Seven quantum particles joined as a network of 9 bonds: bounds from springs

Seven distinguishable particles of mass 1, except that number 1 has mass 4, move in the two-dimensional continuum at zero total momentum. They are bonded along 12, 15, 23, 24, 25, 26, 34, 45, 57, and H = Σpᵢ²/2mᵢ + Σ_bonds v(r), with ħ = 1. Bound the ground-state energy E for v = −1/√r and v = r⁶.

Bounds are rounded outwards (lower ones down, upper ones up), and the constants in their formulas in the safe direction. Percentages come from the printed numbers.

If the kinetic energy is at least Σap², with each p conjugate to its bond, then E is at least the sum of the lowest levels e(a) of ap² + v. The naive split divides each particle's 1/2m equally among its bonds. Any springs kr²/2 on the bonds give a split that wastes nothing: if their ground state has ⟨r²⟩ = D on a bond, then a = kD²/2 and p = Σₗ⟨rₗ·r⟩pₗ/⟨r²⟩ (optimized Hall–Post). In the tables D, a and e are rounded down in turn, and sums count each bond of a row. For k = 1 the normal modes' z = ω² solve 4z⁶ − 66z⁵ + 402z⁴ − 1125z³ + 1496z² − 919z + 210 = 0, and are 0.662, 0.766, 1.16, 3.09, 4.80, 6.03, so Σω = ΣD ≈ 9.17.
bonds | naive a | D | a
12 | 1/16 + 1/10 = 13/80 | 0.76832 | 0.29515
15 | 1/16 + 1/8 = 3/16 | 0.79447 | 0.31559
23 | 1/10 + 1/4 = 7/20 | 1.05282 | 0.55421
24 | 1/10 + 1/6 = 4/15 | 0.94272 | 0.44436
25 | 1/10 + 1/8 = 9/40 | 0.91717 | 0.42060
26 | 1/10 + 1/2 = 3/5 | 1.28236 | 0.82222
34 | 1/4 + 1/6 = 5/12 | 1.09862 | 0.60348
45 | 1/6 + 1/8 = 7/24 | 1.01435 | 0.51445
57 | 1/8 + 1/2 = 5/8 | 1.29731 | 0.84150

For v = −1/√r, scaling gives e(a) ≥ −0.645655/a^(1/3). The best springs obey k ∝ 1/D^(5/4), solved by iteration (0.06 s) and rounded.
bond | naive e | e at k = 1 | tuned k | D | a | e
12 | −1.1832 | −0.9698 | 1 | 0.8355 | 0.3490 | −0.9171
15 | −1.1281 | −0.9484 | 0.95 | 0.8722 | 0.3613 | −0.9066
23 | −0.9162 | −0.7861 | 0.49 | 1.4760 | 0.5337 | −0.7960
24 | −1.0032 | −0.8462 | 0.62 | 1.2252 | 0.4653 | −0.8333
25 | −1.0616 | −0.8618 | 0.71 | 1.1005 | 0.4299 | −0.8555
26 | −0.7656 | −0.6892 | 0.28 | 2.3253 | 0.7569 | −0.7085
34 | −0.8645 | −0.7641 | 0.45 | 1.5761 | 0.5589 | −0.7839
45 | −0.9736 | −0.8058 | 0.57 | 1.3090 | 0.4883 | −0.8200
57 | −0.7552 | −0.6839 | 0.27 | 2.3896 | 0.7708 | −0.7042
Summing over bonds gives E ≥ −8.6512 (naive), −7.3553 (k = 1) and −7.3251 (tuned k). Parabolas α + 0.286 kr²/2 that touch v lie above it, so envelope theory gives Σα + Σω ≤ −8.9321 + 6.6803 × √0.286, and E ≤ −5.3595. A Gaussian with variances sD has ⟨H⟩ ≤ 1.6701/s − 8.6106/s^(1/4), so E ≤ −7.0281 at s = 0.713. Write it as exp(−ρ²/4s). Any function of this hyperradius ρ sees at most −0.55670∇² − 15.596/√ρ in 12 dimensions, the operator that reproduces those terms, so E ≤ −7.0850.
Thus −7.3251 ≤ E ≤ −7.0850. Relative to the best upper bound, the three splits fall short by 22%, 3.8% and 3.4%, and the envelope misses by 24%. Tuning the springs closes 11% of the gap left at k = 1.

For v = r⁶, scaling gives e(a) ≥ 2.60938 a^(3/4). The best springs obey k ∝ D², solved by iteration (0.07 s) and rounded.
bond | naive e | e at k = 1 | tuned k | D | a | e
12 | 0.667 | 1.0448 | 0.55 | 0.98332 | 0.26590 | 0.9662
15 | 0.743 | 1.0987 | 0.58 | 1.00569 | 0.29330 | 1.0399
23 | 1.187 | 1.6760 | 0.81 | 1.18115 | 0.56502 | 1.7005
24 | 0.968 | 1.4201 | 0.69 | 1.09889 | 0.41660 | 1.3530
25 | 0.852 | 1.3628 | 0.69 | 1.09566 | 0.41416 | 1.3471
26 | 1.778 | 2.2530 | 0.99 | 1.30914 | 0.84835 | 2.3065
34 | 1.353 | 1.7866 | 0.85 | 1.21546 | 0.62787 | 1.8405
45 | 1.035 | 1.5850 | 0.79 | 1.16727 | 0.53819 | 1.6396
57 | 1.834 | 2.2925 | 1 | 1.31685 | 0.86704 | 2.3445
Summing over bonds gives E ≥ 10.417 (naive), 14.5195 (k = 1) and 14.5378 (tuned k). Parabolas α + 3.23 kr²/2 that touch v lie below it, so envelope theory gives Σα + Σω ≥ −4.895 + 8.163 × √3.23, and E ≥ 9.775. A Gaussian with variances sD has ⟨H⟩ ≤ 2.0409/s + 680.24 s³, so E ≤ 15.303 at s = 0.178. Functions of its hyperradius see at most −0.68030∇² + 0.25307 ρ⁶ in 12 dimensions, so E ≤ 15.045.
Thus 14.5378 ≤ E ≤ 15.045. Relative to the best upper bound, the three splits fall short by 31%, 3.5% and 3.4%, and the envelope misses by 35%. Tuning the springs closes 3% of the gap left at k = 1.